A strict-correlation bound on the ground state of two electrons hopping on 6 sites of a face-centred cubic lattice

A finite lattice model has two spin-½ electrons, at most two per site. With coordinates in units of 1/√2, the sites are A (0,1,0), B (0,0,1), C (1,1,1), D (1,0,2), E (0,1,2), F (2,1,2). The screened pair energy 200 exp(−r/2)/r is rounded to w = 121, 70, 49, 37 at squared distances r² = 1, 2, 3, 4. A pair on one site has w = 360. A neutralizing background, −(1/3)Σ_j w_ij, gives the rounded site energies v = A −253, B −298, C −322, D −298, E −288, F −253. With n_i counting the particles on site i, the Hamiltonian is Ĥ = T + Σ v_i n_i + W, where W is the total repulsion and T hops with amplitude −t = −5 along the bonds AB, AC, BC, BD, BE, CD, CE, CF, DE, DF. E₀ is its lowest eigenvalue.

Bounds are rounded outwards (lower ones down, upper ones up). Gaps come from the printed numbers.

The pair energies are
    A   B   C   D   E   F
A 360 121 121  49  70  37
B     360 121 121 121  49
C         360 121 121 121
D             360 121 121
E                 360  70
F                     360

Upper bounds. Without hopping, a best configuration (list of occupied sites) is AD, with repulsion 49 and site energy −551, so E₀ ≤ −502. A trial vector from diagonalizing 36 states of least |S_z| gives E₀ ≤ −516.79, with ⟨n⟩ = A 0.17, B 0.47, C 0.59, D 0.47, E 0.13, F 0.17. Gaps are relative to the 14.79 that hopping gains.

Lower bounds. For any potential u, Ĥ = (T + Σ (v_i + u_i) n_i) + (W − Σ u_i n_i). The first part describes free fermions, and is at least the sum of its lowest filled levels, which are rounded down here. The second is classical, and is at least its minimum over the 21 configurations.
1. Take u = 0. The filled levels sum to −2·326.60 = −653.20. The classical minimum is 37, at AF. So E₀ ≥ −616.20 (gap 672%).
2. Take u = −v, which leaves bare hopping. The filled levels sum to −2·17.97 = −35.94. The classical minimum is 49 − 551 = −502, at AD (tied with BF). So E₀ ≥ −537.94 (gap 143%).
3. Take the mean field of the trial occupations, Σ_{j≠i} w_ij ⟨n_j⟩ + 180⟨n_i⟩, rounded and shifted: u = (0, 60, 80, 60, 35, 0). The filled levels sum to −2·263.49 = −526.98. The classical minimum is 121 − 140 = −19, at BC (tied with CD). So E₀ ≥ −545.98 (gap 197%).
4. Maximize over u, which is Kohn–Sham theory with the strictly correlated functional, and round: u = (0, 47, 72, 47, 47, 0). The filled levels sum to −2·267.97 = −535.94. The classical minimum is 49 − 47 = 2, at AD (tied with BC, BF, CD and CE). So E₀ ≥ −533.94 (gap 116%).

Before u is rounded, mixtures of the free ground states and of the classical minima share one density, A 0.22, B 0.43, C 0.55, D 0.43, E 0.14, F 0.22 (uncertified; rounding makes them total 1.99). The determinant of the filled levels is itself a trial state, with energy at most −465.0, which is worse than not hopping at all. The gap of 17.15 has two sources: the trial vector lies 11.88 above step 4's sum of levels and 5.27 above its classical minimum. Eight of the vector's likeliest configurations are
configuration | repulsion W | Σu | W − Σu above its minimum | probability
BC | 121 | 119 | 0 | 0.248
CD | 121 | 119 | 0 | 0.248
AD | 49 | 47 | 0 | 0.139
BF | 49 | 47 | 0 | 0.139
CE | 121 | 119 | 0 | 0.076
BD | 121 | 94 | 25 | 0.061
BE | 121 | 94 | 25 | 0.016
DE | 121 | 94 | 25 | 0.016

Changing the hopping, with u optimized anew and each gap relative to that hopping's gain:
t | E₀ ≥, with u = 0 | E₀ ≥, best u | E₀ ≤ | gap
2 | −608.4 | −513.31 | −505.04 | 272%
5 | −616.2 | −533.94 | −516.79 | 116%
8 | −630.3 | −555.05 | −532.04 | 77%
20 | −707.0 | −640.34 | −604.70 | 35%
80 | −1132.4 | −1068.95 | −1018.08 | 9.9%
200 | −1993.4 | −1930.34 | −1874.01 | 4.1%